Flux 0 or π in the t–J model on the diamond chain

Spin-½ electrons move on an infinite one-dimensional lattice with sites A, B and C in each cell, and the operators c are projected so that no site is doubly occupied. Each cell's bonds, with the far end's cell offset in brackets, are A–B, A–C, B–A(1), C–A(1). Coordination numbers are 4 for A, and 2 for B and C.

  H = Σ_bonds [−t T_ij + J(S_i·S_j − (1/4) n_i n_j)],

with T_ij = Σ_σ (c†_iσ c_jσ + h.c.), n_i = n_i↑ + n_i↓ and S_i the spin at i. Here t = 1 and J = 1. In a second model t has the opposite sign on A–C, in every cell. Which has the lower ground-state energy per site e, at n = 1/6, 1/3, 1/2, 2/3 and 5/6 electrons per site?

Bounds are rounded outwards (lower ones down, upper ones up). Gaps come from the printed numbers.

Only the product of signs around a ring matters. The mean diagonal element of the k-th power of the matrix −t_ij sums closed walks of k steps. For k = 2 to 6 it is 8/3, 0, 16, 0 and 320/3 in the first model, and 8/3, 0, 32/3, 0 and 128/3 in the second, so rings of four sites tell them apart.

Lower bounds come from Anderson's argument. In a symmetry-averaged state equivalent terms have equal means, so one cell of H − μ Σ n_i has the same mean as any cluster operator h with the same total coefficient for each type of term. That mean is at least the lowest level of h over all particle numbers. The equivalent sites are B ~ C. In the second model the symmetries may change signs of c, so within a type a hopping on a reversed bond counts with a minus sign. The coefficients are optimized on the sites A0 B0 C0 A1 B1, and then on A0 B0 C0 A1 B1 C1 A2 B2 C2, in 2 s a point. Sites are named by position, so B1 is site B of cell 1. Upper bounds are from matrix-product states of bond dimension up to 56. The gap between the two is given relative to the energy that the upper bound gains over uncorrelated sites, filled at random.

For the first model at n = 1/2, with sites numbered from 1 as listed, the coefficients on five sites, at μ = −0.36, round to
  h = −1.07(T_12 + T_13)/2 − 2.01(T_24 + T_34)/2 − 0.92 T_45 + 1.31(S_1·S_2 + S_1·S_3)/2 + 1.38(S_2·S_4 + S_3·S_4)/2 + 1.31 S_4·S_5 − 0.49(n_1 n_2 + n_1 n_3)/2 − 0.6(n_2 n_4 + n_3 n_4)/2 + 0.09 n_4 n_5 + 0.14 n_1 + 0.22 n_4 + 0.53(n_2 + n_3)/2 + 0.19 n_5.
With 0, 1, 2, … electrons the lowest levels are about 0.00, −1.59, −2.473, −2.471, −2.441, −1.74. The proved minimum gives e ≥ [−2.4733 − 0.36 × 1.5]/3 ≥ −1.0045. A separate certificate, not shown, has less rounded coefficients, and its own minimum over all particle numbers gives −1.0041.

For the second, the coefficients on five sites, at μ = −0.8, round to
  h = −0.69 T_12 + 0.69 T_13 − 1.09 T_24 − 1.09 T_34 − 0.44 T_45 + 1.19 S_1·S_2 + 1.19 S_1·S_3 + 0.92 S_2·S_4 + 0.92 S_3·S_4 − 0.22 S_4·S_5 − 0.57 n_1 n_2 − 0.56 n_1 n_3 − 0.11 n_2 n_4 − 0.11 n_3 n_4 + 0.35 n_4 n_5 + 1.05 n_1 − 0.25 n_4 + 0.94 n_2 + 0.93 n_3 − 0.27 n_5.
The levels are about 0.00, −1.425, −1.426, −1.422, −1.34, −0.72. The proved minimum gives e ≥ [−1.4260 − 0.8 × 1.5]/3 ≥ −0.8754. A separate certificate with less rounded coefficients gives −0.8738.

The table's other lower bounds, including all those on 9 sites, come from separate certificates that are not shown. Unless stated otherwise, what follows uses the better lower bound in each row.
n | model | lower bound, 5 sites | lower bound, 9 sites | upper bound | uncorrelated sites | gap
1/6 | first | −0.4715 | −0.4529 | −0.4397 | −0.0093 | 3.1%
1/6 | second | −0.3334 | −0.3334 | −0.3333 | −0.0093 | 0.031%
1/3 | first | −0.8371 | −0.7761 | −0.7507 | −0.0370 | 3.6%
1/3 | second | −0.6667 | −0.6668 | −0.6666 | −0.0370 | 0.016%
1/2 | first | −1.0041 | −0.9213 | −0.8906 | −0.0833 | 3.8%
1/2 | second | −0.8738 | −0.8339 | −0.8252 | −0.0833 | 1.2%
2/3 | first | −1.0014 | −0.9292 | −0.9060 | −0.1481 | 3.1%
2/3 | second | −0.9811 | −0.9564 | −0.9531 | −0.1481 | 0.41%
5/6 | first | −0.9500 | −0.8810 | −0.8586 | −0.2315 | 3.6%
5/6 | second | −0.9901 | −0.8994 | −0.8884 | −0.2315 | 1.7%

The second energy minus the first lies, at
  n = 1/6: between −0.3334 + 0.4397 = 0.1063 and −0.3333 + 0.4529 = 0.1196, so the first model is lower.
  n = 1/3: between −0.6667 + 0.7507 = 0.084 and −0.6666 + 0.7761 = 0.1095, so the first model is lower.
  n = 1/2: between −0.8339 + 0.8906 = 0.0567 and −0.8252 + 0.9213 = 0.0961, so the first model is lower.
  n = 2/3: between −0.9564 + 0.9060 = −0.0504 and −0.9531 + 0.9292 = −0.0239, so the second model is lower.
  n = 5/6: between −0.8994 + 0.8586 = −0.0408 and −0.8884 + 0.8810 = −0.0074, so the second model is lower.
The 5-site bounds already decide n = 1/6, 1/3 and 1/2. By continuity the two energies cross between n = 1/2 and 2/3.